Barta's bound for the Heisenberg model on a ring of 8 with third-neighbour bonds

For 8 spins 1/2, H = Σ Sᵢ·Sⱼ over 16 bonds: 1–2, 1–4, 1–6, 1–8, 2–3, 2–5, 2–7, 3–4, 3–6, 3–8, 4–5, 4–7, 5–6, 5–8, 6–7, 7–8. Bound the lowest energy E with total Sᶻ = 0, and the step from E to the lowest energy with Sᶻ = 1.

Bounds are rounded outwards (lower ones down, upper ones up) unless marked “about”. Errors and the step's range come from the printed bounds.

Rotating the sublattice {1,3,5,7} by π about z (Marshall) makes every exchange element −1/2, so E ≥ min Hψ/ψ for any ψ > 0 on the 70 configurations with 4 spins down. By Lieb–Mattis the ground state has spin (4 − 4)/2 = 0, so E is its energy. If a counts antiparallel bonds, ψ = 1 has Hψ/ψ = 4 − a. As a is at most 16 and averages 16×2×4×4/(8×7) = 64/7, −12 ≤ E ≤ −5.142.

Take ψ = tᵃ with t = 1.24. Exchanging an antiparallel bond's spins adds −½t^(the change in a) to the diagonal energy. The worst configuration at each a:
a | configurations | down spins of the worst | Hψ/ψ
16 | 2 | {1,3,5,7} | −4 − ½(16t⁻⁶) ≥ −6.201
10 | 32 | {1,2,3,5} | −1 − ½(t⁶ + 9t⁻²) ≥ −5.745
8 | 36 | {1,2,3,4} | −½(8t²) ≥ −6.151
So E ≥ −6.201. Raising t worsens the row a = 8, and lowering it a = 16. Numerically, those values of a hold 20% and 40% of the true state's weight.

For comparison, H is the sum of the stars of 4 bonds around {1,3,5,7}, with the minima −(4 + 2)/4, so E ≥ −4×1.5 = −6.

The eigenvector certifies −6.00001 ≤ E ≤ −5.99999. Barta's and Rayleigh's bounds, each optimized, with parameters counted after symmetry and errors relative to that upper end:
  tᵃ (1 parameter): −6.175 (2.9%) and −5.9967 (0.055%)
  + pairs at distance 2 (1 parameter): −6.175 (2.9%) and −5.9967 (0.055%)
Rayleigh's best t is about 1.255, and at its unrounded value Barta's bound is about −6.3.

With 3 spins down, such functions give [−5.00001, −4.99999]. So by them alone the singlet–triplet gap lies between −5.00001 + 5.9967 = 0.99669 and −4.99999 + 6.175 = 1.17501. That sector's eigenvector certifies [−5.00001, −4.99999], and the two eigenvectors narrow the difference to [0.99998, 1.00002].